Ground-state bootstrap of an anharmonic well in a magnetic field

A spinless particle of unit mass and charge moves in ℝ², with ħ = 1, in a uniform field B = 4 across the plane. H = ½(p − A)² + V, with A = ½B(−y, x) and
  V = 0.1x⁴ + 0.5y² + 0.1y⁴ + 0.1x²y.
Bound the ground energy E₀ on both sides.

Bounds, including those on V and trial energies, are rounded outwards (lower ones down, upper ones up). Widths, growth factors and percentages come from the printed numbers, and keep two significant digits.

Expanded,
  H = 0.5p_x² + 0.5p_y² − 2xp_y + 2yp_x + 0.1x⁴ + 0.1y⁴ + 0.1x²y + 2x² + 2.5y².
Means are averaged over the symmetry x → −x with complex conjugation. The equations of motion are
  i[H, x] = p_x + 2y
  i[H, y] = p_y − 2x
  i[H, p_x] = 2p_y − 0.4x³ − 0.2xy − 4x
  i[H, p_y] = −2p_x − 0.4y³ − 0.1x² − 5y
and stationarity gives
  O = x: ⟨p_x⟩ + 2⟨y⟩ = 0
  O = p_y: −2⟨p_x⟩ − 0.4⟨y³⟩ − 0.1⟨x²⟩ − 5⟨y⟩ = 0
  O = xy: ⟨xp_y⟩ + ⟨yp_x⟩ − 2⟨x²⟩ + 2⟨y²⟩ = 0
  O = xp_x: ⟨p_x²⟩ + 2⟨xp_y⟩ + 2⟨yp_x⟩ − 0.4⟨x⁴⟩ − 0.2⟨x²y⟩ − 4⟨x²⟩ = 0
  O = yp_y: ⟨p_y²⟩ − 2⟨xp_y⟩ − 2⟨yp_x⟩ − 0.4⟨y⁴⟩ − 0.1⟨x²y⟩ − 5⟨y²⟩ = 0
No operator lowers the ground energy, so ⟨O†[H, O]⟩ ≥ 0:
  O = x − iy: −⟨xp_y⟩ + ⟨yp_x⟩ + 2⟨x²⟩ + 2⟨y²⟩ + 1 ≥ 0
  O = p_x + ip_y: −2⟨p_x²⟩ − 2⟨p_y²⟩ + 0.4⟨x³p_y⟩ − 0.4⟨y³p_x⟩ − 0.1⟨x²p_x⟩ + 0.2⟨xyp_y⟩ + 4⟨xp_y⟩ − 5⟨yp_x⟩ + 0.6⟨x²⟩ + 0.6⟨y²⟩ + 0.1⟨y⟩ + 4.5 ≥ 0
  O = p_x − ip_y: 2⟨p_x²⟩ + 2⟨p_y²⟩ − 0.4⟨x³p_y⟩ + 0.4⟨y³p_x⟩ + 0.1⟨x²p_x⟩ − 0.2⟨xyp_y⟩ − 4⟨xp_y⟩ + 5⟨yp_x⟩ + 0.6⟨x²⟩ + 0.6⟨y²⟩ + 0.1⟨y⟩ + 4.5 ≥ 0
  O = p_x − ix: −⟨p_x²⟩ + 2⟨xp_y⟩ − 2⟨yp_x⟩ − 0.4⟨x⁴⟩ − 0.2⟨x²y⟩ − 3.4⟨x²⟩ + 0.1⟨y⟩ + 2.5 ≥ 0
  O = p_y − iy: −⟨p_y²⟩ + 2⟨xp_y⟩ − 2⟨yp_x⟩ − 0.4⟨y⁴⟩ − 0.1⟨x²y⟩ − 4.4⟨y²⟩ + 3 ≥ 0
Products of x and p are Weyl-ordered.

The lowest Landau level and V ≥ −0.001, which a sum of squares proves, give E₀ ≥ 1.999. With mixed moments, H equals 2.1 + v†Gv, where the positive pivots of G's Gaussian elimination show that it is a sum of squares:
  v = (ip_y, p_x, y², x², y, ix, 1), G = [0.5, 0.4706, −0.0023, 0.01632, 1.115, −1, −0.00037; 0.4706, 0.5, 0, 0, 1, −1.009, 0; −0.0023, 0, 0.1, 0, 0, 0.002, −0.0165; 0.01632, 0, 0, 0.1, 0.05, −0.0144, −0.04042; 1.115, 1, 0, 0.05, 2.533, −2.171, −0.0023; −1, −1.009, 0.002, −0.0144, −2.171, 2.08084, 0.00033; −0.00037, 0, −0.0165, −0.04042, −0.0023, 0.00033, 0.024], pivots ≈ 0.50, 0.057, 0.10, 0.095, 0.0032, 2.7×10⁻⁴, 0.0043
So E₀ ≥ 2.1.

By themselves, squares O†O with O above weight 2 add nothing, since their leading terms can't cancel. They count in the rows that impose both ⟨O†O⟩ ≥ 0 and ⟨O†[H, O]⟩ ≥ 0. The weights are 1 for x and y and 2 for each momentum. The table has the least and greatest ⟨H⟩ that the constraints allow, for all O up to a weight, from exactly checked semidefinite duals. The width between them is relative to E₀ − min V ≈ 2.14.

constraints | free moments | lower | upper | width | seconds
squares only | 16 | 2.104 | none | — | 0.02
both, weight 2 | 13 | 2.104 | 2.195 | 0.043 | 0.04
both, weight 3 | 27 | 2.13532 | 2.1386 | 0.0015 | 0.1
both, weight 4 | 43 | 2.13547060 | 2.135495 | 1.1×10⁻⁵ | 0.5
both, weight 5 | 70 | 2.13547124 | 2.13547125 | 4.7×10⁻⁹ | 3

A trial state with 46 oscillator states a mode gives E₀ ≤ 2.13547125. With constraints left out at weight 3, each bound's distance from the opposite end of the best interval, [2.13547124, 2.13547125], grows by the factor in brackets:

restriction | lower | upper
momenta appear in no product | 2.1290 (×43) | 2.189 (×17)
no O above weight 2 mixes variables | 2.13481 (×4.4) | 2.1398 (×1.4)
⟨O†[H, O]⟩ ≥ 0 only to weight 2, stationarity kept | 2.104 (×210) | 2.195 (×19)
⟨O†O⟩ only to weight 2 | 2.116 (×130) | 2.193 (×18)

With ⟨H⟩ at most the trial state's energy, the constraints bound other means, beside uncertified values.

mean of | certified at weight 3 | an optimum with squares only
L = xp_y − yp_x | [0.0923, 0.1010] | 0.23
x² + y² | [0.5060, 0.5104] | 0.59
y | [−0.02772, −0.02733] | −0.035
x² − y² | [0.1478, 0.1528] | 0.26
(x² + y²)² | [0.5253, 0.5327] | 0.34

The trial states (x + iy)ᵐ exp(−(x² + y²)/4v) have energies
  m = 0: 0.25/v + 4.5v + 0.6v² ≤ 2.154 at v = 0.23
  m = 1: 0.5/v − 2 + 9v + 1.8v² ≤ 2.340 at v = 0.23
At B = 0, weight 3 and a trial state put the ground energy in [0.8659, 0.8671], so the diamagnetic shift is in [1.26837, 1.26958]. Keeping the zero-field state adds B²⟨x² + y²⟩/8 ≈ 2.078, which is 64% above the shift's upper bound. In other fields, at weight 3:

B | E₀ | ⟨xp_y − yp_x⟩
2 | [1.2873, 1.2940] | [0.041, 0.069]
6 | [3.0830, 3.0852] | [0.128, 0.193]
8 | [4.0585, 4.0602] | [0.165, 0.253]